The transverse-field Ising model on a 9-site fragment of the body-centred cubic lattice, at Γ = 1

With Pauli matrices on 9 sites, H = C − Γ Σ Xᵢ and C = Σ J ZᵢZⱼ over 12 bonds:
J = 1 on 1–4, 1–5, 2–6, 2–7, 3–6, 3–7, 4–7, 5–7, 6–8, 6–9, 7–8, 7–9
Bound the lowest energy E₀.

Bounds are rounded outwards (lower ones down, upper ones up), and the values g(b) are rounded down before they are summed. Errors come from the printed bounds.

C is least, −12, in 2 configurations, such as {1,6,7} down. So −12 − 9×1 = −21 ≤ E₀ ≤ −12. Give each site half of its bonds' energy, of size at most ½Σ|J|. Xᵢ anticommutes with that, so E₀ ≥ −7×√(1² + 1²) − √(1² + 2²) − √(1² + 3²) ≥ −15.298.

No off-diagonal element is positive, so E₀ ≥ min Hψ/ψ over configurations, for any ψ > 0 (Barta). Take ψ = r^(C/2) with r = 0.697. If flipping site i raises C by 2bᵢ, then Hψ/ψ = Σ g(bᵢ) with g(b) = −b/2 − 0.697ᵇ, which is at least −3.115 at b = 6, −2.237 at 4, −1.486 at 2, −1 at 0, −1.059 at −2, −2.238 at −4, −5.722 at −6. The worst configuration at each value of C:
C | configurations | down spins of the worst | Hψ/ψ
−12 | 2 | {1,6,7} | g(6) + g(4) + 7g(2) ≥ −15.754
−8 | 20 | {6,7} | g(6) + g(4) + 4g(2) + 2g(0) + g(−2) ≥ −14.355
−4 | 94 | {1,7} | g(6) + 3g(2) + 4g(0) + g(−4) ≥ −13.811
0 | 280 | {1,6} | g(4) + g(2) + 6g(0) + g(−6) ≥ −15.445
4 | 94 | {6} | g(4) + 4g(0) + 3g(−2) + g(−6) ≥ −15.136
8 | 20 | {1} | g(2) + 2g(0) + 4g(−2) + g(−4) + g(−6) ≥ −15.682
12 | 2 | {} | 7g(−2) + g(−4) + g(−6) ≥ −15.373
So Barta's bound is E₀ ≥ −15.754.

The eigenvector certifies −13.95564 ≤ E₀ ≤ −13.95563. It has mean X ≈ 0.44, and weight ≈ 0.62 on the 2 minima of C. Optimized Barta and Rayleigh bounds, with sizes counted after symmetry, and errors from that upper end relative to the 1.95563 that it gains below −12:
  log ψ ∝ C (1 parameter): −15.745 (91%) and −13.663 (15%)
  a weight per bond (4 parameters): −15.499 (79%) and −13.744 (11%)
  + ZᵢZⱼ at distance 2 (9 parameters): −14.232 (14%) and −13.866 (4.6%)
  + all ZᵢZⱼ (12 parameters): −14.183 (12%) and −13.891 (3.3%)
  + any function of each bᵢ (18 parameters): −14.010 (2.8%) and −13.940 (0.80%)
Minimizing ⟨H⟩ subject only to ⟨O†O⟩ ≥ 0 needs no enumeration. It gives −14.205 (13%; 41 moments) with O spanned by 1 and single Paulis, −14.205 (13%; 62 moments) with bond ZZ too and −13.973 (0.89%; 217 moments, 0.1 s) with all bond strings.

The two simple lower bounds at other fields, each retuned:
Γ | anticommutation ≥ | r | Barta ≥ | E₀ ≤
0.25 | −12.25 | 0.533 | −12.53 | −12.12
3 | −29.99 | 0.8545 | −30.11 | −28.11
10 | −90.99 | 0.9515 | −91.00 | −90.30